Testing the pair occupations of five fermion modes

Let pᵢ = ⟨nᵢ⟩ and pᵢⱼ = ⟨nᵢnⱼ⟩, in percent. Does any state, with any mixture of particle numbers, have these values?
  (a) p₁ = 54, p₂ = 32, p₃ = 44, p₄ = 36, p₅ = 48, p₁₂ = 24, p₁₃ = 28, p₁₄ = 6, p₁₅ = 22, p₂₃ = 16, p₂₄ = 18, p₂₅ = 14, p₃₄ = 18, p₃₅ = 24, p₄₅ = 22
  (b) p₁ = 30, p₂ = 55, p₃ = 35, p₄ = 15, p₅ = 70, p₁₂ = 0, p₁₃ = 15, p₁₄ = 0, p₁₅ = 30, p₂₃ = 20, p₂₄ = 0, p₂₅ = 25, p₃₄ = 0, p₃₅ = 15, p₄₅ = 15
  (c) p₁ = 46, p₂ = 48, p₃ = 58, p₄ = 62, p₅ = 34, p₁₂ = 24, p₁₃ = 30, p₁₄ = 36, p₁₅ = 10, p₂₃ = 34, p₂₄ = 36, p₂₅ = 12, p₃₄ = 40, p₃₅ = 32, p₄₅ = 32
  (d) p₁ = 35, p₂ = 35, p₃ = 30, p₄ = 55, p₅ = 50, p₁₂ = 0, p₁₃ = 10, p₁₄ = 10, p₁₅ = 20, p₂₃ = 5, p₂₄ = 30, p₂₅ = 5, p₃₄ = 20, p₃₅ = 5, p₄₅ = 10

(a) A two-body density matrix must obey the N-representability conditions D, G and Q. Their diagonal parts say that a pair's four outcomes have nonnegative probabilities, pᵢⱼ, pᵢ − pᵢⱼ, pⱼ − pᵢⱼ and 100 − pᵢ − pⱼ + pᵢⱼ:
modes | both | first only | second only | neither
1 2 | 24 | 30 | 8 | 38
1 3 | 28 | 26 | 16 | 30
1 4 | 6 | 48 | 30 | 16
1 5 | 22 | 32 | 26 | 20
2 3 | 16 | 16 | 28 | 40
2 4 | 18 | 14 | 18 | 50
2 5 | 14 | 18 | 34 | 34
3 4 | 18 | 26 | 18 | 38
3 5 | 24 | 20 | 24 | 32
4 5 | 22 | 14 | 26 | 38
For three modes, the unknown ⟨nᵢnⱼnₖ⟩ cancels between opposite outcomes. All three agree with probability 100 − pᵢ − pⱼ − pₖ + pᵢⱼ + pᵢₖ + pⱼₖ (the T1 condition), and i alone differs with pᵢ − pᵢⱼ − pᵢₖ + pⱼₖ (T2):
modes | agree | each alone differs
1 2 3 | 38 | 18, 20, 24
1 2 4 | 26 | 42, −4, 36
1 2 5 | 26 | 22, 16, 36
1 3 4 | 18 | 38, 4, 40
1 3 5 | 28 | 28, 14, 30
1 4 5 | 12 | 48, 30, 10
2 3 4 | 40 | 16, 28, 16
2 3 5 | 30 | 26, 18, 26
2 4 5 | 38 | 22, 10, 30
3 4 5 | 36 | 24, 20, 20

The negative entry for modes 1, 2 and 4 rules them out. In another form, X = n₁ − n₂ + n₄ is a whole number, so X(X − 1)/2 ≥ 0. As n² = n, its mean in percent would be
  p₂ − p₁₂ + p₁₄ − p₂₄ = 32 − 24 + 6 − 18 = −4,
so no state has these values.

(b) For pairs:
modes | both | first only | second only | neither
1 2 | 0 | 30 | 55 | 15
1 3 | 15 | 15 | 20 | 50
1 4 | 0 | 30 | 15 | 55
1 5 | 30 | 0 | 40 | 30
2 3 | 20 | 35 | 15 | 30
2 4 | 0 | 55 | 15 | 30
2 5 | 25 | 30 | 45 | 0
3 4 | 0 | 35 | 15 | 50
3 5 | 15 | 20 | 55 | 10
4 5 | 15 | 0 | 55 | 30
For triples:
modes | agree | each alone differs
1 2 3 | 15 | 35, 50, 0
1 2 4 | 0 | 30, 55, 15
1 2 5 | 0 | 25, 60, 15
1 3 4 | 35 | 15, 20, 30
1 3 5 | 25 | 0, 35, 40
1 4 5 | 30 | 15, 30, 25
2 3 4 | 15 | 35, 15, 35
2 3 5 | 0 | 25, 25, 50
2 4 5 | 0 | 45, 25, 30
3 4 5 | 10 | 35, 15, 40

All pass, and a mixture of occupations has these values: 15% 00011, 10% 01000, 25% 01001, 20% 01100, 15% 10001, 15% 10101.

(c) For pairs:
modes | both | first only | second only | neither
1 2 | 24 | 22 | 24 | 30
1 3 | 30 | 16 | 28 | 26
1 4 | 36 | 10 | 26 | 28
1 5 | 10 | 36 | 24 | 30
2 3 | 34 | 14 | 24 | 28
2 4 | 36 | 12 | 26 | 26
2 5 | 12 | 36 | 22 | 30
3 4 | 40 | 18 | 22 | 20
3 5 | 32 | 26 | 2 | 40
4 5 | 32 | 30 | 2 | 36
For triples:
modes | agree | each alone differs
1 2 3 | 36 | 26, 20, 18
1 2 4 | 40 | 22, 24, 14
1 2 5 | 18 | 24, 22, 36
1 3 4 | 40 | 20, 24, 16
1 3 5 | 34 | 38, 6, 22
1 4 5 | 36 | 32, 4, 28
2 3 4 | 42 | 18, 20, 20
2 3 5 | 38 | 34, 4, 24
2 4 5 | 36 | 32, 6, 26
3 4 5 | 50 | 18, 22, 10

All pass. But X = n₁ + n₂ − n₃ − n₄ + 2n₅ is a whole number, so X(X − 1)/2 ≥ 0. Its mean in percent would be
  p₃ + p₄ + p₅ + p₁₂ − p₁₃ − p₁₄ + 2p₁₅ − p₂₃ − p₂₄ + 2p₂₅ + p₃₄ − 2p₃₅ − 2p₄₅ = 58 + 62 + 34 + 24 − 30 − 36 + 20 − 34 − 36 + 24 + 40 − 64 − 64 = −2,
so no state has these values.

(d) For pairs:
modes | both | first only | second only | neither
1 2 | 0 | 35 | 35 | 30
1 3 | 10 | 25 | 20 | 45
1 4 | 10 | 25 | 45 | 20
1 5 | 20 | 15 | 30 | 35
2 3 | 5 | 30 | 25 | 40
2 4 | 30 | 5 | 25 | 40
2 5 | 5 | 30 | 45 | 20
3 4 | 20 | 10 | 35 | 35
3 5 | 5 | 25 | 45 | 25
4 5 | 10 | 45 | 40 | 5
For triples:
modes | agree | each alone differs
1 2 3 | 15 | 30, 40, 15
1 2 4 | 15 | 55, 15, 15
1 2 5 | 5 | 20, 50, 25
1 3 4 | 20 | 35, 10, 35
1 3 5 | 20 | 10, 35, 35
1 4 5 | 0 | 15, 55, 30
2 3 4 | 35 | 20, 35, 10
2 3 5 | 0 | 30, 25, 45
2 4 5 | 5 | 10, 20, 65
3 4 5 | 0 | 15, 30, 55

All pass. But X = n₁ + n₂ + n₃ + n₄ + 2n₅ − 2 is a whole number, so X(X − 1)/2 ≥ 0. Its mean in percent would be
  300 − 2p₁ − 2p₂ − 2p₃ − 2p₄ − 3p₅ + p₁₂ + p₁₃ + p₁₄ + 2p₁₅ + p₂₃ + p₂₄ + 2p₂₅ + p₃₄ + 2p₃₅ + 2p₄₅ = 300 − 70 − 70 − 60 − 110 − 150 + 10 + 10 + 40 + 5 + 30 + 10 + 20 + 10 + 20 = −5,
so no state has these values.